BN¹¹⁺ at a bond length of 2, 4fσ state: a lower bound for an excited state, by cutting at its nodes

An electron moves around two fixed nuclei on the z axis: A, of charge 7, at z = −1, and B, of charge 5, at z = 1. Its distances are a from A and b from B. In atomic units, without the constant Coulomb energy between A and B,
  H = −∇²/2 + V, with V = −7/a − 5/b.
Use the prolate spheroidal coordinates λ = (a + b)/2 and μ = (a − b)/2, and let p = λ² − μ², so that λ ≥ 1, −1 ≤ μ ≤ 1 and V = 2μ/p − 12λ/p. The eigenfunctions with angular momentum 0 about the axis can be taken to be a function of λ times a function of μ. E is the energy of the one with no nodes in λ and three nodes in μ, named here by its united-atom limit. Numerically, E ≈ −6.75243 (computed). The task is to prove E ≥ −6.78 without a basis set.

On functions of λ and μ, 2p(H + 6.78) acts as the sum of
  L = −(λ² − 1)∂²/∂λ² − 2λ∂/∂λ + 13.56λ² − 24λ and
  M = −(1 − μ²)∂²/∂μ² + 2μ∂/∂μ + 4μ − 13.56μ².
Let F be L's eigenvalue with no nodes, and G be M's with three nodes. If −6.78 is replaced by a higher energy, F + G falls, because p > 0, and it vanishes at E. So the claim is that F + G ≥ 0. Numerically F ≈ −5.7453 and G ≈ 5.8023, so the two lower bounds can afford to lose 0.0570 between them.

To bound an eigenvalue with n nodes, cut the range at any n points. Vanishing there is n conditions, so by the min–max principle the eigenvalue is at least the lowest of the pieces' own lowest eigenvalues, for functions that vanish at the cuts. Nothing is lost if the cuts are at the true nodes. By Barta's inequality, a piece's lowest eigenvalue is at least the infimum of w = Lφ/φ, or Mφ/φ, for any smooth φ that is positive inside it. Take φ to be exp(−S) times a factor that vanishes at the cuts, with separate coefficients in S on each piece. Each round works on one variable, and first tries moving its cuts, if any are free to move. If there are none, or that wins back too little of the loss, it adds a term instead. The terms to try are drawn at random from a short list. They are judged by the total over the pieces, since moving the cuts can share out a gain. Optimized values are only computed. The losses come from the printed numbers, as does the final percentage, which is rounded up.

λ needs no cut.
On λ ≥ 1, with φ = exp(−αλ),
  w = −α²(λ² − 1) + (2α − 24)λ + 13.56λ².
The best choice is α ≈ 2.40, for which inf w ≈ −6.06.

First cut μ at the nodes of the united atom's spherical harmonic, μ = −0.77, 0 and 0.77.
On −1 ≤ μ ≤ −0.77, with φ = (−0.77 − μ) exp(−αμ),
  w = −α²(1 − μ²) + (4 − 2α)μ − 13.56μ² − 2α(1 − μ²)/(−0.77 − μ) − 2μ/(−0.77 − μ).
The best choice is α ≈ 1.89, for which inf w ≈ −5.1.
On −0.77 ≤ μ ≤ 0, with φ = −μ(0.77 + μ) exp(−αμ),
  w = −α²(1 − μ²) + (4 − 2α)μ − 13.56μ² + (−2 + 1.54μ + 6μ²)/(μ(0.77 + μ)) − 2α(1 − μ²)(−0.77 − 2μ)/(μ(0.77 + μ)).
The best choice is α ≈ 1.29, for which inf w ≈ 7.4.
On 0 ≤ μ ≤ 0.77, with φ = μ(0.77 − μ) exp(−αμ),
  w = −α²(1 − μ²) + (4 − 2α)μ − 13.56μ² − (−2 − 1.54μ + 6μ²)/(μ(0.77 − μ)) + 2α(1 − μ²)(0.77 − 2μ)/(μ(0.77 − μ)).
The best choice is α ≈ −1.05, for which inf w ≈ 10.9.
On 0.77 ≤ μ ≤ 1, with φ = (μ − 0.77) exp(−αμ),
  w = −α²(1 − μ²) + (4 − 2α)μ − 13.56μ² + 2α(1 − μ²)/(μ − 0.77) + 2μ/(μ − 0.77).
The best choice is α ≈ −1.89, for which inf w ≈ 2.9.

Round 1. The bounds lose 0.31 on F and 11 on G, so work on G. The lowest piece is −1 ≤ μ ≤ −0.77. A piece's level rises as it shrinks, so adjust the cuts numerically, towards equal bounds. This stalls partway. Rounded, the new cuts are at μ = −0.803, −0.002 and 0.816, and inf w on the pieces is −2.9, 4.7, 6.8 and 6.2.

Round 2. The bounds lose 0.31 on F and 8.7 on G, so work on G. An attempt to move the cuts stalls far from equal bounds. The piece whose bound is furthest below its own computed level is −0.002 ≤ μ ≤ 0.816, where the best S is about −1.2196μ, for which w is 7.0, 8.4, 9.1, 9.0 and 8.2 at μ = 0.04, 0.22, 0.41, 0.59 and 0.75. Try another term in S:
  term | inf w on each piece
  μ³ | −2.4, 5.3, 8.8, 6.2
  ln(2 − μ) | −2.4, 5.7, 8.8, 6.2
  1/(2 − μ) | −2.4, 5.7, 8.8, 6.2
  1/(2 + μ) | −2.4, 5.4, 8.8, 6.2
  μ⁴ | −2.4, 5.1, 8.7, 6.2
Keep 1/(2 − μ), whose unrounded total is as high as any, so that S = αμ + β/(2 − μ).

Round 3. The bounds lose 0.31 on F and 8.2 on G, so work on G. The lowest piece is −1 ≤ μ ≤ −0.803. A piece's level rises as it shrinks, so adjust the cuts numerically, towards equal bounds. Rounded, the new cuts are at μ = −0.8757, −0.2251 and 0.8092, and inf w on the pieces is 5.709, 5.699, 5.706 and 5.702.

Round 4. The bounds lose 0.31 on F and 0.10 on G, so work on F. The best S is about 2.4λ, for which w is −5.74, −6.05, −5.31, 4.61 and 57.27 at λ = 1.03, 1.2, 1.54, 2.4 and 4.08. Try another term in S:
  term | inf w
  1/λ | −5.805
  λ³ | not tried, as it would send w to −∞ for large λ
  ln(1 + λ) | −5.787
Keep ln(1 + λ), so that S = αλ + β ln(1 + λ).

Round 5. The bounds lose 0.042 on F and 0.10 on G, so work on G. An attempt to move the cuts gains little. The piece whose bound is furthest below its own computed level is −0.2251 ≤ μ ≤ 0.8092, where the best S is about −0.117μ − 2.2/(2 − μ), for which w is 15.34, 5.78, 5.86, 5.71 and 6.57 at μ = −0.2, 0.1, 0.3, 0.5 and 0.7. Try another term in S:
  term | inf w on each piece
  ln(1 + μ²) | 5.714, 5.771, 5.764, 5.702
  μ³ | 5.714, 5.770, 5.713, 5.702
  μ⁴ | 5.714, 5.766, 5.784, 5.702
  1/(2 + μ) | 5.714, 5.765, 5.750, 5.702
Keep μ⁴, which has the highest total, so that S = αμ + β/(2 − μ) + γμ⁴.

Round 6. The bounds lose 0.042 on F and 0.10 on G, so work on G. The lowest piece is 0.8092 ≤ μ ≤ 1. A piece's level rises as it shrinks, so adjust the cuts numerically, towards equal bounds. Rounded, the new cuts are at μ = −0.87595, −0.22562 and 0.80996, and inf w on the pieces is 5.759, 5.758, 5.759 and 5.759.

Round 7. The bounds lose 0.042 on F and 0.044 on G, so work on G. An attempt to move the cuts gains little. The piece whose bound is furthest below its own computed level is −0.22562 ≤ μ ≤ 0.80996, where the best S is about 0.1076μ − 2.87/(2 − μ) + 0.2μ⁴, for which w is 20.870, 5.767, 5.799, 5.779 and 5.943 at μ = −0.2, 0.1, 0.3, 0.5 and 0.7. Try another term in S:
  term | inf w on each piece
  1/(2 + μ) | 5.759, 5.763, 5.816, 5.759
  ln(2 + μ) | 5.759, 5.769, 5.812, 5.759
  μ⁶ | 5.759, 5.768, 5.798, 5.759
  μ³ | 5.759, 5.771, 5.833, 5.759
Keep μ³, which has the highest total, so that S = αμ + β/(2 − μ) + γμ⁴ + δμ³.

Round 8. The bounds lose 0.042 on F and 0.043 on G, so work on G. The lowest piece is 0.80996 ≤ μ ≤ 1. A piece's level rises as it shrinks, so adjust the cuts numerically, towards equal bounds. Rounded, the new cuts are at μ = −0.87617, −0.22741 and 0.81049, and inf w on the pieces is 5.7993, 5.7995, 5.7995 and 5.7991.

The bounds are now about −5.7874 and 5.7991, whose sum is safely positive. So it is enough to prove F ≥ −5.793 and G ≥ 5.793. On each piece, try subsets of the terms, and keep the fewest that leave room for rounding. Round their coefficients one at a time, optimizing the rest again. With these rounded coefficients, each piece's inequality is one for a polynomial on an interval, and is proved by Bernstein subdivision:
  λ ≥ 1: φ = exp(−S) with S = 3.68λ − 2.65 ln(1 + λ) gives w ≥ −5.793
  −1 ≤ μ ≤ −0.87617: φ = (−0.87617 − μ) exp(−S) with S = 29.09/(2 − μ) − 0.093μ⁴ gives w ≥ 5.793
  −0.87617 ≤ μ ≤ −0.22741: φ = (0.87617 + μ)(−0.22741 − μ) exp(−S) with S = 2.262μ − 2.6/(2 − μ) + 0.066μ⁴ + 0.2μ³ gives w ≥ 5.793
  −0.22741 ≤ μ ≤ 0.81049: φ = (0.22741 + μ)(0.81049 − μ) exp(−S) with S = −0.318μ − 1.41/(2 − μ) + 0.3μ⁴ − 0.37μ³ gives w ≥ 5.793
  0.81049 ≤ μ ≤ 1: φ = (μ − 0.81049) exp(−S) with S = −2.25μ − 0.15/(2 − μ) gives w ≥ 5.793
Hence F + G ≥ 0, and E ≥ −6.78, which is within 0.41% of the computed E.